Weighted clusters for the spin-1/2 XXZ model on the NbO net, Δ = 1.5

Spins 1/2 sit on the infinite NbO net (a cubic net of square-planar sites). Its 3D cell has three sites (A1 to A3), and A2(−1,−1,0) is A2 shifted by (−1,−1,0) cells. Each cell's six bonds are equivalent, with J = 1: A1–A2, A1–A2(−1,−1,0), A1–A3(−1,0,0), A1–A3(0,0,1), A2–A3, A2–A3(0,1,1).
H = Σ J (SˣᵢSˣⱼ + SʸᵢSʸⱼ + Δ SᶻᵢSᶻⱼ) counts each bond once, with Δ = 1.5 and ħ = 1. Bound the ground-state energy per site, e.

Bounds are rounded outwards (lower ones down, upper ones up). Unless stated otherwise, gaps and percentages come from the printed numbers.

Let t be the mean of ⟨SˣSˣ + SʸSʸ⟩ over the bonds and z that of ⟨SᶻSᶻ⟩ over the bonds. Then e = 2t + 3z. One bond splits by its total Sᶻ, with levels −0.875, 0.125, 0.375. Term by term, e ≥ −2 × 0.875 = −1.7500.

Any state bounds e from above. These repeat a unit along the given cell vectors, perhaps with commuting or disjoint gates on top, so that interval arithmetic can evaluate them on the infinite lattice.
optimized unit | repeated by | e ≤
six unentangled spins | (1,1,0) (1,0,1) (0,1,1) | −0.75 + 10⁻⁶
six spins with 12 commuting gates exp(−iθSᶻSᶻ), one a bond, in local axes | (1,1,0) (1,0,1) (0,1,1) | −0.8516
one 12-site cluster | (1,1,2) (1,−1,0) (0,1,−1) | −0.8133
one 12-site cluster joined by three 4-site gates | (1,2,1) (1,0,1) (1,0,−1) | −0.8475

For Anderson's cluster bound, spread one cell's total couplings, 6 for t and 9 for z, over the matching terms in a cluster, to make an operator W. Averaged over its symmetry copies, ⟨W⟩ = 3e in the ground state, so e ≥ λ/3 for its lowest eigenvalue λ. The weights can be tuned, and other terms added with weights that cancel over equivalent places, since neither changes that average. These are six of 35 clusters tried with tuned weights, each the best trade-off of bound and simplicity in its size range, except IV, picked as a weaker contrast:
I, A1 with its four neighbours: A1, A2, A3(−1,0,0), A3(0,0,1), A2(−1,−1,0)
II, A1 with its four neighbours and two further sites: A1, A2(−1,−1,0), A2, A3(−1,0,0), A3(0,0,1), A3(−1,−1,0), A3(−1,0,1)
III, a bond with its six neighbours and one further site: A1, A2, A1(1,1,0), A3(−1,0,0), A3(0,0,1), A2(−1,−1,0), A3, A3(0,1,1), A1(−1,−1,0)
IV, A1 with its four neighbours and four further sites: A1, A2, A3(−1,0,0), A3(0,0,1), A2(−1,−1,0), A1(1,1,0), A1(−1,−1,0), A1(1,0,1), A1(−1,0,−1)
V, a bond with its six neighbours and three further sites: A1, A2, A1(1,1,0), A3(−1,0,0), A3(0,0,1), A2(−1,−1,0), A3, A3(0,1,1), A1(−1,−1,0), A3(−1,−1,0), A3(−1,0,1)
VI, a bond with its six neighbours and six further sites: A1, A2, A1(1,1,0), A2(−1,−1,0), A1(−1,−1,0), A2(1,1,0), A3, A3(−1,0,0), A3(0,0,1), A3(0,1,1), A3(0,1,0), A3(−1,−1,0), A3(−1,0,1), A3(1,1,1)

The table has certified lower bounds on e, with the number of free weights in brackets. The gap is from a row's best bound to the best trial state's energy, relative to that energy's magnitude, 0.8516.
cluster | sites | bonds | equal weights | tuned weights | added pair terms | added four-site terms | gap | seconds
I | 5 | 4 | −0.9401 | none free | none free | none free | 10% | <0.1
II | 7 | 6 | −0.9697 | −0.9181 (6) | −0.9043 (14) | −0.9042 (57) | 6.2% | 0.5
III | 9 | 8 | −0.9806 | −0.9019 (10) | −0.8868 (30) | not run | 4.1% | 1
IV | 9 | 8 | −1.0923 | −0.9170 (2) | −0.8949 (4) | −0.8947 (6) | 5.1% | 0.9
V | 11 | 10 | −0.9342 | −0.8878 (6) | −0.8707 (18) | not run | 2.2% | 3
VI | 14 | 13 | −0.9325 | −0.8821 (8) | −0.8691 (30) | not run | 2.1% | 12
On VI, tuned weights close 62% of the gap from −0.9325 and added pair terms 16%.

Number the sites of V from 1 to 11. Each row's terms share its weight evenly.
for | terms | equal weight | mean in a ground state of that W | tuned weight
t | 1–2, 1–6 | 1.2 | −0.088 | 1.49
t | 1–4, 1–5 | 1.2 | −0.212 | 1.84
t | 2–3, 6–9 | 1.2 | −0.185 | 0.89
t | 2–7, 2–8, 6–10, 6–11 | 2.4 | −0.185 | 1.78
z | 1–2, 1–6 | 1.8 | −0.157 | 6.56
z | 1–4, 1–5 | 1.8 | −0.214 | 1.33
z | 2–3, 6–9 | 1.8 | −0.206 | 0.37
z | 2–7, 2–8, 6–10, 6–11 | 3.6 | −0.206 | 0.74
Equal weights let t be −0.212 on 1–4 but −0.088 on the equivalent 1–2. Tuning gives these two terms the weights 0.92 and 0.75, and both means become −0.155 in a mixture of the tuned W's lowest states. For total Sᶻ = 1/2, 3/2, 5/2, 7/2, 9/2, W's lowest levels are −2.6629, −2.6631, −2.4898, −2.2317, −1.9297, and no other sector goes below the least of them. With these rounded weights, interval Cholesky factorization proves W ≥ −2.6632, so e ≥ −0.8878.

That optimum still tells apart operators that the lattice makes equivalent. Added terms equalize the sets (a), (b) and (c) in turn, each the best of up to four tried, using eight of the twelve further free weights.
set | added terms | mean just before its turn | weight
(a) | Sᶻ₁Sᶻ₃, Sᶻ₁Sᶻ₉ | 0.172 | 0.46
(a) | Sᶻ₂Sᶻ₆ | 0.168 | −1.8
(a) | Sᶻ₄Sᶻ₅ | 0.179 | 0.16
(a) | Sᶻ₇Sᶻ₈, Sᶻ₁₀Sᶻ₁₁ | 0.194 | 1.18
(b) | SˣSˣ + SʸSʸ on 1–3, 1–9 | 0.053 | 0.4
(b) | SˣSˣ + SʸSʸ on 2–6 | 0.037 | −1.03
(b) | SˣSˣ + SʸSʸ on 4–5 | 0.078 | 0.15
(b) | SˣSˣ + SʸSʸ on 7–8, 10–11 | 0.078 | 0.48
(c) | Sᶻ₁Sᶻ₇, Sᶻ₁Sᶻ₈, Sᶻ₁Sᶻ₁₀, Sᶻ₁Sᶻ₁₁ | 0.184 | −0.75
(c) | Sᶻ₂Sᶻ₄, Sᶻ₂Sᶻ₅, Sᶻ₄Sᶻ₆, Sᶻ₅Sᶻ₆ | 0.181 | −0.82
(c) | Sᶻ₃Sᶻ₇, Sᶻ₃Sᶻ₈, Sᶻ₉Sᶻ₁₀, Sᶻ₉Sᶻ₁₁ | 0.194 | 1.57
The eight earlier weights are now 1.55, 0.8, 1.12, 2.53, 2.83, −0.33, 2.5, 4. With this rounding, W ≥ −2.6178, so e ≥ −0.8726, a gain of 0.0152. With unrounded weights, the three steps bring 35.5%, 46.8% and 17.7% of the gain. The table's −0.8707 comes from a separate certificate, with all 18 free weights tuned to seven decimals.

The best lower bound is the table's entry for VI with added pair terms, whose certificate isn't printed. So −0.8691 ≤ e ≤ −0.8516, which is 0.1016 to 0.1191 below the unentangled state's −0.75. Quantum Monte Carlo on 1536 sites at temperature 1/40 gives an uncertified −0.8570 ± 0.0002, 69% of the way from the lower bound to the upper.
uncertified mean | optimum of cluster VI | best trial state | difference × coefficient in e
t | −0.1319 | −0.0935 | 0.0768
z | −0.2018 | −0.2215 | −0.0591
The last column adds up to 0.0177, which differs from cluster VI's gap of 0.0175 owing to rounding.

Retuning cluster V, without added terms, at other values of Δ gives these bounds, beside its uncertified means:
Δ | e ≥ | t | z
0 | −0.5751 | −0.29 | −0.05
0.5 | −0.6368 | −0.28 | −0.07
1 | −0.7259 | −0.24 | −0.12
2 | −1.0968 | −0.11 | −0.22
2.5 | −1.3246 | −0.08 | −0.23
3.5 | −1.8013 | −0.05 | −0.24
Used as a trial state at another Δ, the original ground state has energy e + (2z)(Δ − 1.5), which can't be below that row's bound. Since e ≤ −0.8516, Δ = 2.5 gives z ≥ (−1.3246 + 0.8516)/2 ≥ −0.237 and Δ = 1 gives z ≤ (−0.7259 + 0.8516)/(−1) ≤ −0.125.